Stark shift of 2-bromoacrolein at 20 kV/cm

Treat 2-bromoacrolein (SMILES C=C(Br)C=O), with the dihedral C–C–C–O near 0°, as a rigid rotor with principal axes a, b and c, ignoring nuclear spin and any torsion or inversion (whose tunnelling can average away a component of a real dipole). Its calculated dipole (B3LYP/def2-SVPD) is 1.29 D along the a axis and 1.03 D along the b axis. With no angular momentum about the field, a state is a function of the field's direction n = (x, y, z) in the frame (a, b, c). In GHz, with its rounded rotational constants, a coupling of 0.5034 per D·kV/cm and L = −i n×∇ on the unit sphere,

H = 8.21 L_x² + 1.72 L_y² + 1.42 L_z² − 13x − 10.4y.

Bound its lowest eigenvalue E, and how well 20 kV/cm orients the dipole. All claims are about this model, not about experiment.

Bounds, including derived ones and any figure marked "at least", are rounded outwards (lower ones down, upper ones up), and the field term's minimum is rounded down. Gaps and percentages come from the printed bounds.

The field term alone gives E ≥ −16.6482. To use the kinetic energy, take Barta's bound E ≥ min Hψ/ψ with ψ = exp(k·n). The linear part of this local energy is (3.14k_x − 13)x + (9.63k_y − 10.4)y, when k_z = 0, and the rest is −8.21(n×k)_x² − 1.72(n×k)_y² − 1.42(n×k)_z². Cancelling the linear part, with k ≈ (4.14, 1.08, 0), proves E ≥ −39.1, worse than before. The better choice k = (1.4, 0.6, 0) has

Hψ/ψ ≈ −8.604x − 4.622y − 0.511x² + 2.386xy − 2.783y² − 6.327z².

Add 6.33(x² + y² + z² − 1), which is zero, and complete the squares:

5.819(x + 0.205y − 0.7393)² + 3.302(y − 0.4328)² + 0.0032z² − 10.129.

Done in exact fractions, this gives E ≥ −10.13.

From above, k = (1.8, 0.76, 0) has |⟨n⟩| = coth 2|k| − 1/(2|k|) = 0.744905, with |k| = 1.95387, and energy (0.744905/1.95387)(1.57·1.8² + 4.815·0.76² − 13·1.8 − 10.4·0.76). Hence E ≤ −8.934.

For a convergent ladder, keep the spherical harmonics up to J, and within the rest replace the field term by its minimum, about −16.6482. That lowers H and leaves only shell J + 1 coupled; higher shells lie above 1.42(J + 2)(J + 3) − 16.6482. At J = 0 the coupled levels solve E = −13²/[3(−13.51 − E)] − 10.4²/[3(−7.02 − E)], the rest of shell 1 lies at −6.72, and the bound is the least of all these.

J | lower | Ritz (upper) | gap/|E| | time
0 | −18 | 0 | 200% | 5 ms
1 | −12.5 | −7.4 | 57% | 7 ms
2 | −9.17 | −8.83 | 3.8% | 6 ms
3 | −8.990 | −8.979 | 0.12% | 7 ms
4 | −8.98620 | −8.98598 | 0.0024% | 7 ms
5 | −8.9861417 | −8.9861392 | 2.8×10⁻⁵% | 10 ms
6 | −8.9861412 | −8.9861411 | 1.1×10⁻⁶% | 10 ms

So the exponentials miss E by 13% from below and 0.58% from above, and the ladder passes them at J = 2 and J = 3. Second-order perturbation theory, −(13²/3.14 + 10.4²/9.63)/3 = −21.7, is too low by at least 12. Harmonic libration about the field, with quanta 6.876 and 11.90, gives half their sum less 16.6482, or −7.26, too high by at least 1.7. Taken alone, the dipole along a gives [−7.4273, −7.4272] and the dipole along b gives [−3.1227, −3.1226]; their sum is too low by at least 1.5.

E is concave in the field, and its slope against the relative field is −√(13² + 10.4²)⟨cos⟩, for the angle between dipole and field. At 19.8 and 20.2 kV/cm it is at least −8.86659 and −9.10593, against at most −8.98614 midway. So (−8.86659 + 8.98614)/0.01 ≤ √(13² + 10.4²)⟨cos⟩ ≤ (−8.98614 + 9.10593)/0.01, and for 2-bromoacrolein ⟨cos⟩ lies in [0.7180, 0.7196]. The last Ritz state has ⟨n⟩ = (0.684, 0.296, 0), uncertified, for a dipole along (0.781, 0.625, 0). The next eigenvalue of this H, 3.14 above E without a field, lies in [−0.0984367, −0.0984354] by the last row's matrices, which is 8.88770 to 8.88771 above it.

Gaps and ratios use the printed bounds unless stated. Intermediate decimals and uncertified values are each rounded from full precision. The comparisons with E use the table's best bounds, which are tighter than the worked exponentials'.